Seven quantum particles joined as a network of 9 bonds: bounds from springs

Seven distinguishable particles of mass 1, except that number 3 has mass 4, move in the two-dimensional continuum at zero total momentum. They are bonded along 12, 15, 16, 23, 24, 25, 34, 45, 57, and H = Σpᵢ²/2mᵢ + Σ_bonds v(r), with ħ = 1. Bound the ground-state energy E for v = −1/√r and v = r.

Bounds are rounded outwards (lower ones down, upper ones up), and the constants in their formulas in the safe direction. Percentages come from the printed numbers.

If the kinetic energy is at least Σap², with each p conjugate to its bond, then E is at least the sum of the lowest levels e(a) of ap² + v. The naive split divides each particle's 1/2m equally among its bonds. Any springs kr²/2 on the bonds give a split that wastes nothing: if their ground state has ⟨r²⟩ = D on a bond, then a = kD²/2 and p = Σₗ⟨rₗ·r⟩pₗ/⟨r²⟩ (optimized Hall–Post). In the tables D, a and e are rounded down in turn, and sums count each bond of a row. For k = 1 the normal modes' z = ω² solve 4z⁶ − 66z⁵ + 410z⁴ − 1191z³ + 1646z² − 996z + 210 = 0, and are 0.474, 0.728, 1.77, 3.26, 5.05, 5.22, so Σω = ΣD ≈ 9.21.
bonds | naive a | D | a
12 | 1/6 + 1/8 = 7/24 | 1.02866 | 0.52907
15 | 1/6 + 1/8 = 7/24 | 1.03584 | 0.53648
16 | 1/6 + 1/2 = 2/3 | 1.32205 | 0.87390
23 | 1/8 + 1/16 = 3/16 | 0.79018 | 0.31219
24 | 1/8 + 1/6 = 7/24 | 0.96312 | 0.46380
25 | 1/8 + 1/8 = 1/4 | 0.93293 | 0.43517
34 | 1/16 + 1/6 = 11/48 | 0.82662 | 0.34165
45 | 1/6 + 1/8 = 7/24 | 1.00881 | 0.50884
57 | 1/8 + 1/2 = 5/8 | 1.30102 | 0.84632

For v = −1/√r, scaling gives e(a) ≥ −0.645655/a^(1/3). The best springs obey k ∝ 1/D^(5/4), solved by iteration (0.06 s) and rounded.
bond | naive e | e at k = 1 | tuned k | D | a | e
12 | −0.9736 | −0.7983 | 0.54 | 1.3808 | 0.5147 | −0.8057
15 | −0.9736 | −0.7947 | 0.52 | 1.4339 | 0.5345 | −0.7956
16 | −0.7391 | −0.6754 | 0.25 | 2.5665 | 0.8233 | −0.6889
23 | −1.1281 | −0.9518 | 1 | 0.8460 | 0.3578 | −0.9095
24 | −0.9736 | −0.8342 | 0.7 | 1.1251 | 0.4430 | −0.8470
25 | −1.0250 | −0.8521 | 0.66 | 1.1774 | 0.4574 | −0.8380
34 | −1.0551 | −0.9236 | 0.93 | 0.8947 | 0.3722 | −0.8976
45 | −0.9736 | −0.8088 | 0.6 | 1.2713 | 0.4848 | −0.8219
57 | −0.7552 | −0.6826 | 0.27 | 2.4219 | 0.7918 | −0.6980
Summing over bonds gives E ≥ −8.5969 (naive), −7.3215 (k = 1) and −7.3022 (tuned k). Parabolas α + 0.275 kr²/2 that touch v lie above it, so envelope theory gives Σα + Σω ≤ −8.9049 + 6.7926 × √0.275, and E ≤ −5.3428. A Gaussian with variances sD has ⟨H⟩ ≤ 1.6982/s − 8.6264/s^(1/4), so E ≤ −7.0062 at s = 0.727. Write it as exp(−ρ²/4s). Any function of this hyperradius ρ sees at most −0.56607∇² − 15.625/√ρ in 12 dimensions, the operator that reproduces those terms, so E ≤ −7.0631.
Thus −7.3022 ≤ E ≤ −7.0631. Relative to the best upper bound, the three splits fall short by 22%, 3.7% and 3.4%, and the envelope misses by 24%. Tuning the springs closes 7% of the gap left at k = 1.

For v = r, scaling gives e(a) ≥ 1.73721 a^(1/3). The best springs obey k ∝ 1/√D, solved by iteration (0.07 s) and rounded.
bond | naive e | e at k = 1 | tuned k | D | a | e
12 | 1.152 | 1.40504 | 0.85 | 1.11051 | 0.52412 | 1.40064
15 | 1.152 | 1.41157 | 0.85 | 1.12507 | 0.53795 | 1.41286
16 | 1.517 | 1.66088 | 0.72 | 1.54854 | 0.86327 | 1.65412
23 | 0.994 | 1.17848 | 1 | 0.80621 | 0.32498 | 1.19436
24 | 1.152 | 1.34471 | 0.89 | 1.01036 | 0.45426 | 1.33542
25 | 1.094 | 1.31645 | 0.9 | 0.99222 | 0.44302 | 1.32432
34 | 1.063 | 1.21444 | 0.98 | 0.84603 | 0.35072 | 1.22510
45 | 1.152 | 1.38690 | 0.87 | 1.07490 | 0.50260 | 1.38121
57 | 1.485 | 1.64322 | 0.73 | 1.51175 | 0.83416 | 1.63531
Summing over bonds gives E ≥ 10.761 (naive), 12.56169 (k = 1) and 12.56334 (tuned k). Parabolas α + 1.15 kr²/2 that touch v lie above it, so envelope theory gives Σα + Σω ≤ 4.573 + 8.482 × √1.15, and E ≤ 13.669. A Gaussian with variances sD has ⟨H⟩ ≤ 2.1204/s + 11.837 √s, so E ≤ 12.611 at s = 0.504. Functions of its hyperradius see at most −0.70680∇² + 3.4889 ρ in 12 dimensions, so E ≤ 12.600.
Thus 12.56334 ≤ E ≤ 12.600. Relative to the best upper bound, the three splits fall short by 15%, 0.30% and 0.29%, and the envelope misses by 8.5%. Tuning the springs closes 4% of the gap left at k = 1.